Bounds from closed walks for the attractive Hubbard model on a chain with four-rings and five sites per cell at n = 1

Spin-½ electrons move on an infinite one-dimensional lattice with sites A, B, C, D and E in each cell. Each cell's bonds, with the far end's cell offset in brackets, are of four types:
  α: A–D, D–E, with t = 1
  β: B–C, with t = 1
  γ: B–C(1), C–B(1), with t = 1
  δ: C–D, with t = 2
Coordination numbers are 1 for A and E, 3 for B and D, and 4 for C.

  H = −Σ_bonds t T_ij + Σ_sites U d_i,

with T_ij = Σ_σ (c†_iσ c_jσ + h.c.), n_i = n_i↑ + n_i↓ and d_i = n_i↑ n_i↓. Here U = −1. There is n = 1 electron per site, and e is the ground-state energy per site. What do closed walks prove about e and ⟨d⟩?

Bounds are rounded outwards (lower ones down, upper ones up). Gaps come from the printed bounds, as does the percentage after “at least”, which is rounded down.

The Langer–Mattis bound. The lattice is bipartite, with A, C and E on one side and B and D on the other, so averaging over particle–hole conjugation makes every ⟨n_iσ⟩ = ½. Then b_iσ = (2n_i,−σ − 1)c_iσ has {b, b†} = 1 and ⟨{c, b†}⟩ = 0, so c and b obey Pauli's principle as two orbitals would. Since d = (c†b + b†c)/4 + n_σ/2, H is quadratic in them apart from U/4 per site, and a level ε of the hopping matrix gives the block [[ε, −0.125], [−0.125, 0]] for each spin. Filling the negative levels gives
  e ≥ −0.25 − avg √(ε² + 0.0625),
where avg is the mean over that matrix's spectrum. The Fermi sea in a staggered potential ±Δ, averaged over its sign, has ⟨d_i⟩ = ¼ + m_i², m_i being its staggered shift of ⟨n_i↑⟩. With |U|m² ≥ 2Δm − Δ²/|U|,
  e ≤ −0.25 + Δ² − avg √(ε² + Δ²).

At wave number k the levels solve ε⁵ − (9 + 4 cos k + 2 cos 2k)ε³ + (6 + 8 cos k + 4 cos 2k)ε = 0. Let w count the walks of j steps to each site, weighted by the product of their t. Then Σw², averaged over the start, is M_2j = avg ε^2j.
  From A (and likewise E), by j:
    1: 1 on D. Σw² = 1.
    2: 2 on C; 1 on A, E. Σw² = 6.
    3: 6 on D; 2 on B(−1), B, B(1). Σw² = 48.
    4: 18 on C; 6 on A, E; 4 on C(−1), C(1); 2 on C(−2), C(2). Σw² = 436.
    5: 48 on D; 26 on B; 24 on B(−1), B(1); 8 on D(−1), D(1); 6 on B(−2), B(2); 4 on D(−2), D(2); 2 on B(−3), B(3). Σw² = 4372.
    6: 170 on C; 72 on C(−1), C(1); 48 on A, E; 40 on C(−2), C(2); 8 on C(−3), A(−1), E(−1), A(1), E(1), C(3); 4 on A(−2), E(−2), A(2), E(2); 2 on C(−4), C(4). Σw² = 47532.
  From B, by j:
    1: 1 on C(−1), C, C(1). Σw² = 3.
    2: 3 on B; 2 on B(−1), D(−1), D, B(1), D(1); 1 on B(−2), B(2). Σw² = 31.
    3: 11 on C; 10 on C(−1), C(1); 3 on C(−2), C(2); 2 on A(−1), E(−1), A, E, A(1), E(1); 1 on C(−3), C(3). Σw² = 365.
    4: 31 on B; 26 on D; 24 on B(−1), D(−1), B(1), D(1); 14 on B(−2), B(2); 6 on D(−2), D(2); 4 on B(−3), B(3); 2 on D(−3), D(3); 1 on B(−4), B(4). Σw² = 4447.
  From C, by j:
    1: 2 on D; 1 on B(−1), B, B(1). Σw² = 7.
    2: 7 on C; 2 on C(−1), A, E, C(1); 1 on C(−2), C(2). Σw² = 67.
    3: 18 on D; 11 on B; 10 on B(−1), B(1); 4 on D(−1), D(1); 3 on B(−2), B(2); 2 on D(−2), D(2); 1 on B(−3), B(3). Σw² = 705.
    4: 67 on C; 32 on C(−1), C(1); 18 on C(−2), A, E, C(2); 4 on C(−3), A(−1), E(−1), A(1), E(1), C(3); 2 on A(−2), E(−2), A(2), E(2); 1 on C(−4), C(4). Σw² = 7947.
  From D, by j:
    1: 2 on C; 1 on A, E. Σw² = 6.
    2: 6 on D; 2 on B(−1), B, B(1). Σw² = 48.
    3: 18 on C; 6 on A, E; 4 on C(−1), C(1); 2 on C(−2), C(2). Σw² = 436.
    4: 48 on D; 26 on B; 24 on B(−1), B(1); 8 on D(−1), D(1); 6 on B(−2), B(2); 4 on D(−2), D(2); 2 on B(−3), B(3). Σw² = 4372.
    5: 170 on C; 72 on C(−1), C(1); 48 on A, E; 40 on C(−2), C(2); 8 on C(−3), A(−1), E(−1), A(1), E(1), C(3); 4 on A(−2), E(−2), A(2), E(2); 2 on C(−4), C(4). Σw² = 47532.
Carried on to j = 6, this gives M_2 = (2 × 1 + 3 + 7 + 6)/5 = 3.6, M_4 = (2 × 6 + 31 + 67 + 48)/5 = 31.6, M_6 = (2 × 48 + 365 + 705 + 436)/5 = 320.4, M_8 = (2 × 436 + 4447 + 7947 + 4372)/5 = 3527.6, M_10 = 41131.6 and M_12 = 498696.4.

In x = ε², the square root has negative even derivatives and positive odd ones. So Gauss's quadrature overestimates its mean, and Radau's, with an extra node at x = 0, underestimates it.
  One Gauss node, at M_2: e ≥ −0.25 − √(3.6 + 0.0625) ≥ −2.1638.
  One Radau node, at M_4/M_2 = 79/9 with weight M_2²/M_4 = 162/395, and Δ = 0.3: −0.25 + 0.09 − (233/395) × 0.3 − (162/395)√(79/9 + 0.09) gives e ≤ −1.5582.
More nodes are zeros of the orthogonal polynomials P_(j+1) = εP_j − a_j P_(j−1), with a_j = 3.6, 233/45, 4840/2097, 312273/56386, ≈3.0493, ≈1.9667. Numbers marked ≈ are rounded from exact fractions, which the later steps use. An equation with ≈ has rounded coefficients, and the nodes solve the exact one. Each sum is of weight × square root, and its bound is certified from unrounded values.
  Gauss, to M_6: 233x² − 2583x + 1936 = 0 at 0.80848 and 10.27736; 0.70519 × 0.93326 + 0.29481 × 3.21557 ≈ 1.60611, so e ≥ −1.8562.
  Radau, to M_8, Δ = 0.28: 242x² − 4023x + 13775 = 0 at 4.82378 and 11.80019; 0.50377 × 0.28000 + 0.32332 × 2.21409 + 0.17291 × 3.44653 ≈ 1.45285, so e ≤ −1.6244.
  Gauss, to M_10: 2669x³ − 52508x² + 242147x − 67624 = 0 at 0.29827, 6.70405 and 12.67097; 0.59044 × 0.60064 + 0.29590 × 2.60126 + 0.11366 × 3.56840 ≈ 1.52994, so e ≥ −1.7800.
  Radau, to M_12, Δ = 0.24: x³ − 21.64x² + 123.42x − 137.28 ≈ 0 at 1.46159, 7.28482 and 12.89355; 0.41079 × 0.24000 + 0.21482 × 1.23255 + 0.27479 × 2.70969 + 0.09960 × 3.59877 ≈ 1.46640, so e ≤ −1.6588.
Walks of 16 steps give −1.7680 ≤ e ≤ −1.6719, and of 24 steps give −1.7463 ≤ e ≤ −1.6776, and of 32 steps give −1.7437 ≤ e ≤ −1.6801, in <0.1 s. By Radau's rule the lower formula is at most −1.7405.

Anderson's bound instead spreads one cell of H − μN over equivalent terms of an operator h on the sites A0 B0 C0 D0 E0 B1, numbered from 1, and takes its lowest level over all particle numbers. Sites are named by position, so B1 is site B of cell 1. The best weights, at μ = −0.5, round to
  h = −2(T_14 + T_45)/2 − T_23 − 2 T_36 − 2 T_34 − 2(d_1 + d_5)/2 + 0.09 d_2 − 1.09 d_6 − d_3 − d_4 + (n_1 + n_5)/2 − 0.05 n_2 + 0.55 n_6 + 0.5 n_3 + 0.5 n_4.
With 0, 1, 2, … electrons the lowest levels are about 0.00, −2.68, −5.70, −6.37, −7.276, −7.289, −7.291, −7.290, −7.282, −6.37, −5.70, −2.68, 0.00. The proved minimum gives e ≥ [−7.2906 − 0.5 × 5]/5 ≥ −1.9582. A separate certificate, not shown, has less rounded coefficients, and its own minimum over all particle numbers gives −1.9580.
Below, U varies, and the best bounds' gap is relative to U/2 minus the upper bound.
U | Langer–Mattis | cluster | upper bound | gap
−0.25 | −1.5030 | −1.7349 | −1.4705 | 2.4%
−0.5 | −1.5778 | −1.8070 | −1.5391 | 3.0%
−1 | −1.7437 | −1.9580 | −1.6801 | 5.4%
−2 | −2.1101 | −2.2850 | −1.9853 | 13%
−4 | −2.9114 | −3.0189 | −2.7038 | 29%
The cluster is better in no row. At large |U| the two formulas tend to U/2 − 7.2/|U| and U/2 − 3.6/|U|.

At U = −1, a BCS state (on-site pair amplitudes up to 0.33) improves the upper bound to −1.6960, so at least 25% of the gap between the two 32-step bounds lies on the upper side. Thus −1.7437 ≤ e ≤ −1.6960. The lower bound comes from walks of 32 steps, by a separate certificate that is not shown. Since e is concave in U with slope ⟨d⟩, the chord to U = 0 gives ⟨d⟩ ≥ (−1.4361 + 1.6960)/1 ≥ 0.259, and that to U = −4 gives ⟨d⟩ ≤ (−1.6960 + 2.9114)/3 ≤ 0.406. The bound −1.4361 at U = 0 is from the same Gauss rule. Uncertified, the 32-step lower bound's slope is 0.347, and the best trial state has 0.300.